Electrons at fillings 1/7, 3/10 and 1/2 of the n = 3 Landau level, in an inversion layer

Spin-polarized electrons on the infinite plane are confined to the n = 3 Landau level, with ν particles per flux quantum. Lengths are in magnetic lengths ℓ, and energies in e²/ℓ. The Coulomb law is averaged over a frozen Fang–Howard profile of density ∝ z² exp(−z/1.5). The pair potential v(r) has the transform v̂(k) = (2π/k)(8 + 13.5k + 6.75k²)/(8(1 + 1.5k)³). The level's form factor is F = 1 − (3/2)x + (3/8)x² − (1/48)x³, with x = k². We bound ε, the least interaction energy per particle less the uniform mean field, in this projected model.

Bounds are rounded outwards: lower ones and their terms down, and upper ones (the trial states' energies) up. Gaps and percentages come from the printed numbers.

The guiding centres Rⱼ have a structure factor s = ⟨|Σⱼ exp(ik·Rⱼ)|²⟩/N ≥ 0, averaged over angles and without the mean density's peak. Write x = k² and [f] = ∫s f exp(−x/2) dx. A particle has on average aₘ = 2ν − 2(−1)ᵐ + [Lₘ] ≥ 0 partners of relative angular momentum m, with Laguerre's Lₘ(x). The statistics make aₘ = 0 for even m. With U = (1 − (3/2)x + (3/8)x² − (1/48)x³)² v̂/(4π), ε = ε₀ + [U]/2, where ε₀ = −½∫U exp(−x/2) dx = −0.14615, rounded down. Since s ≥ 0, any W ≤ U has [W] ≤ [U]. A certificate is a W whose moment the constraints bound from below. Interval arithmetic proves each inequality for all x > 0.

Those are the pair constraints. For three-fermion operators O, ⟨O†O + OO†⟩ ≥ 0 gives matrix conditions on the same unknowns. T2 is for a pair with odd m and a hole with angular momentum j about it, up to some m + j. Its diagonal is aₘ/4 + [ψ] ≥ 1, where ψ = 2(i!/(i + l)!) xˡ Lᵢ⁽ˡ⁾(x)² exp(−x/2), i = min(m, j) and l = |m − j|. T1 is for three particles, up to some total angular momentum, and starts with 3a₁ + a₃ ≥ 16 − 16/(3ν).

ν = 1/7.
W = 0.0078L₀ + 0.002L₂ + 0.0015L₃ + 0.0034L₄ + 0.0033L₅ + 0.0044L₆ + 0.0017L₇ = 0.0241 − 0.0769x + 0.1616x²/2 − 0.1956x³/6 + 0.1454x⁴/24 − 0.0654x⁵/120 + 0.0163x⁶/720 − 0.0017x⁷/5040 ≤ U

x | 0.5 | 0.8 | 2 | 3.9 | 7 | 9.6 | 15
U | 0.02459 | 0.00012 | 0.02622 | 0.00453 | 0.05238 | 0.09553 | 0.4567
W | 0.00214 | −0.00009 | 0.01360 | 0.00423 | 0.03510 | 0.09455 | 0.1093

So [W] = 0.0222 − 0.0482ν + 0.0015a₃ + 0.0033a₅ + 0.0017a₇, and ε ≥ −0.14615 + 0.00765 = −0.13850.

ν = 3/10.
W = 0.0034L₀ + 0.0023L₂ + 0.0013L₄ + 0.0009L₅ + 0.0028L₆ + 0.0008L₇ = 0.0115 − 0.0367x + 0.0779x²/2 − 0.0982x³/6 + 0.0758x⁴/24 − 0.0345x⁵/120 + 0.0084x⁶/720 − 0.0008x⁷/5040 ≤ U

x | 0.5 | 0.8 | 2 | 4.9 | 7 | 10.7 | 15
U | 0.02459 | 0.00012 | 0.02622 | 0.00102 | 0.05238 | 0.06434 | 0.4567
W | 0.00103 | −0.00011 | 0.00503 | 0.00065 | 0.04238 | 0.06393 | 0.3277

So [W] = 0.0162 − 0.023ν + 0.0009a₅ + 0.0008a₇, and ε ≥ −0.14615 + 0.00465 = −0.14150.

ν = 1/2. Use T2 for m = 5 and j = 1, with ψ = (1/60)x⁴(5 − x)² exp(−x/2). The optimum with pair constraints alone violates it, with a₅/4 + [ψ] = 0.382.
W = 0.00236L₀ + 0.00173L₂ + 0.0009L₄ + 0.0002825L₅ + 0.00238L₆ + 0.00056L₇ + 0.00113ψ = 0.0082125 − 0.0266725x + 0.057415x²/2 − 0.073625x³/6 + 0.0576125x⁴/24 − 0.0263225x⁵/120 + 0.0063x⁶/720 − 0.00056x⁷/5040 + 0.00113ψ ≤ U

x | 0.5 | 0.8 | 2 | 4.8 | 7 | 11.3 | 15
U | 0.02459 | 0.00012 | 0.02622 | 0.00047 | 0.05238 | 0.03835 | 0.4567
W | 0.00068 | −0.00003 | 0.00446 | 0.00045 | 0.03963 | 0.03814 | 0.3439

So [W] = 0.014185 − 0.016425ν + 0.00056a₇ + 0.00113(a₅/4 + [ψ] − 1), and ε ≥ −0.14615 + 0.00298 = −0.14317.

Upper bounds come from Hartree–Fock states. Uniform occupation gives νε₀, and each density wave adds its direct energy less its exchange.

State | ν = 1/7 | ν = 3/10 | ν = 1/2
uniform occupation | −0.0208 | −0.0438 | −0.0730
stripes | −0.1163 (period 7.5) | −0.1288 (period 7.2) | −0.1353 (period 7.2)
triangular Wigner crystal | −0.1286 | −0.1262 | −0.1332
triangular crystal of 2-particle bubbles | −0.1223 | −0.1314 | −0.1313
triangular crystal of 3-particle bubbles | −0.0993 | −0.1334 | −0.1339
triangular crystal of 4-particle bubbles | – | −0.1280 | −0.1356
triangular crystal of 5-particle bubbles | – | −0.1175 | −0.1352

Optimized lower bounds follow, first from the pair constraints up to a given m, and last with one group of them left out.

Constraints | ν = 1/7 | ν = 3/10 | ν = 1/2 | Time
s ≥ 0 alone | −0.1462 | −0.1462 | −0.1462 | –
m ≤ 1 | −0.1462 | −0.1462 | −0.1462 | 0.05 s
m ≤ 3 | −0.1462 | −0.1462 | −0.1462 | 0.05 s
m ≤ 5 | −0.1462 | −0.1462 | −0.1462 | 0.05 s
m ≤ 7 | −0.1383 | −0.1414 | −0.1435 | 0.1 s
m ≤ 11 | −0.1351 | −0.1409 | −0.1435 | 0.08 s
m ≤ 15 | −0.1350 | −0.1409 | −0.1435 | 0.2 s
m ≤ 19 | −0.1350 | −0.1408 | −0.1435 | 0.2 s
pairs and T1 to 15 | −0.1350 | −0.1408 | −0.1418 | 0.3 s
pairs and T2 to 4 | −0.1350 | −0.1407 | −0.1435 | 0.2 s
pairs and T2 to 10 | −0.1350 | −0.1396 | −0.1417 | 0.5 s
pairs and T1 to 15 and T2 to 16 | −0.1349 | −0.1393 | −0.1412 | 2.1 s
m ≤ 19 without the statistics' zeros | −0.1350 | −0.1409 | −0.1435 | –
m ≤ 19 without aₘ ≥ 0 | −0.1415 | −0.1424 | −0.1435 | –

With gaps relative to the best trial state's gain over uniform occupation:
At ν = 1/7, −0.1349 ≤ ε ≤ −0.1286 (5.8%); T1 and T2 close 1.6% of the gap that pairs leave.
At ν = 3/10, −0.1393 ≤ ε ≤ −0.1334 (6.6%); T1 and T2 close 20% of the gap that pairs leave.
At ν = 1/2, −0.1412 ≤ ε ≤ −0.1356 (8.9%); T1 and T2 close 29% of the gap that pairs leave.

The first amplitudes at the relaxations' optima are uncertified, and 0 means under 0.0005.

m | 1 | 3 | 5 | 7
pseudopotential Vₘ | 0.231 | 0.208 | 0.189 | 0.171
ν = 1/7: aₘ with pair constraints | 0.13 | 0 | 0 | 0
with T1 and T2 | 0.14 | 0 | 0 | 0
in the best trial state | 0 | 0.01 | 0.10 | 0.39
ν = 3/10: aₘ with pair constraints | 1.77 | 0 | 0 | 0
with T1 and T2 | 1.47 | 0.35 | 0.03 | 0
in the best trial state | 1.50 | 0.54 | 0.23 | 0.62
ν = 1/2: aₘ with pair constraints | 1.71 | 2.78 | 0.13 | 0
with T1 and T2 | 2.12 | 1.48 | 1.21 | 1.21
in the best trial state | 1.92 | 1.53 | 1.59 | 1.75